Onsager's bound for 24 ions in a quartic trap

24 classical point ions move in three dimensions, each of charge q = 1. A pair at distance r has the energy qq′/r, and the trap gives each particle ρ⁴/4, where ρ is its distance from the centre. Enclose the lowest energy E₀.

Bounds are rounded outwards (lower ones down, upper ones up). Gaps come from the printed bounds.

Onsager's idea is to smear each charge over a ball of radius a. By Newton's theorem that can only lower the repulsions, and it adds the self-energy 3q²/(5a). The result is a charged fluid, whose energy is convex in its density, so it can't lie below the fluid's equilibrium.

Averaging over the ball takes ρ² to ρ² + (3/5)a² and ρ⁴ to ρ⁴ + 2a²ρ² + (3/7)a⁴. With a = 0.63 (the best in a scan by steps of 0.01), a ball in the well W = ρ⁴/4 − 0.3969ρ²/2 thus has the true trap energy minus 0.030381. In equilibrium Gauss's law puts the charge y = ρ²W′ = ρ⁵ − 0.3969ρ³ within ρ, so the fluid runs from ρ = 0.63 to R = 1.93115, where y = 24. Its energy ∫ (y/ρ + W) dy is the rise of 0.694444ρ⁹ − 0.637875ρ⁷ + 0.141777ρ⁵ between them, which is 199.32 with the unrounded edges and coefficients. Correcting 24 trap energies, and removing 24 self-energies of 0.95238, gives E₀ ≥ 177.19. These other radii do worse:
a | coefficient of ρ²/2 | inner edge | outer edge | self-energy | lower bound
0.33 | −0.1089 | 0.33 | 1.9 | 1.8182 | 164.9
0.43 | −0.1849 | 0.43 | 1.908 | 1.3953 | 172.7
0.53 | −0.2809 | 0.53 | 1.918 | 1.1321 | 176.2
0.73 | −0.5329 | 0.73 | 1.946 | 0.8219 | 176.4
0.83 | −0.6889 | 0.83 | 1.964 | 0.7229 | 174.4
1.03 | −1.0609 | 1.03 | 2.007 | 0.5825 | 167.6

The best of 300 numerical descents gives 177.19 ≤ E₀ ≤ 178.71. Its particles lie at these ρ:
fluid | crystal | 2a | median distance to the nearest particle
0.63–1.93 | 24 at 1.56 | 1.26 | 1.12

Overlapping balls account for 0.6% of the gap (uncertified, from unrounded values): 60 pairs within 1.26, the closest at 1.12. The rest is the smeared crystal's energy above the fluid's. Relative to the correlation energy, 33.13, by which the crystal undercuts the 211.84 of a fluid in the true trap, the gap is 4.6%.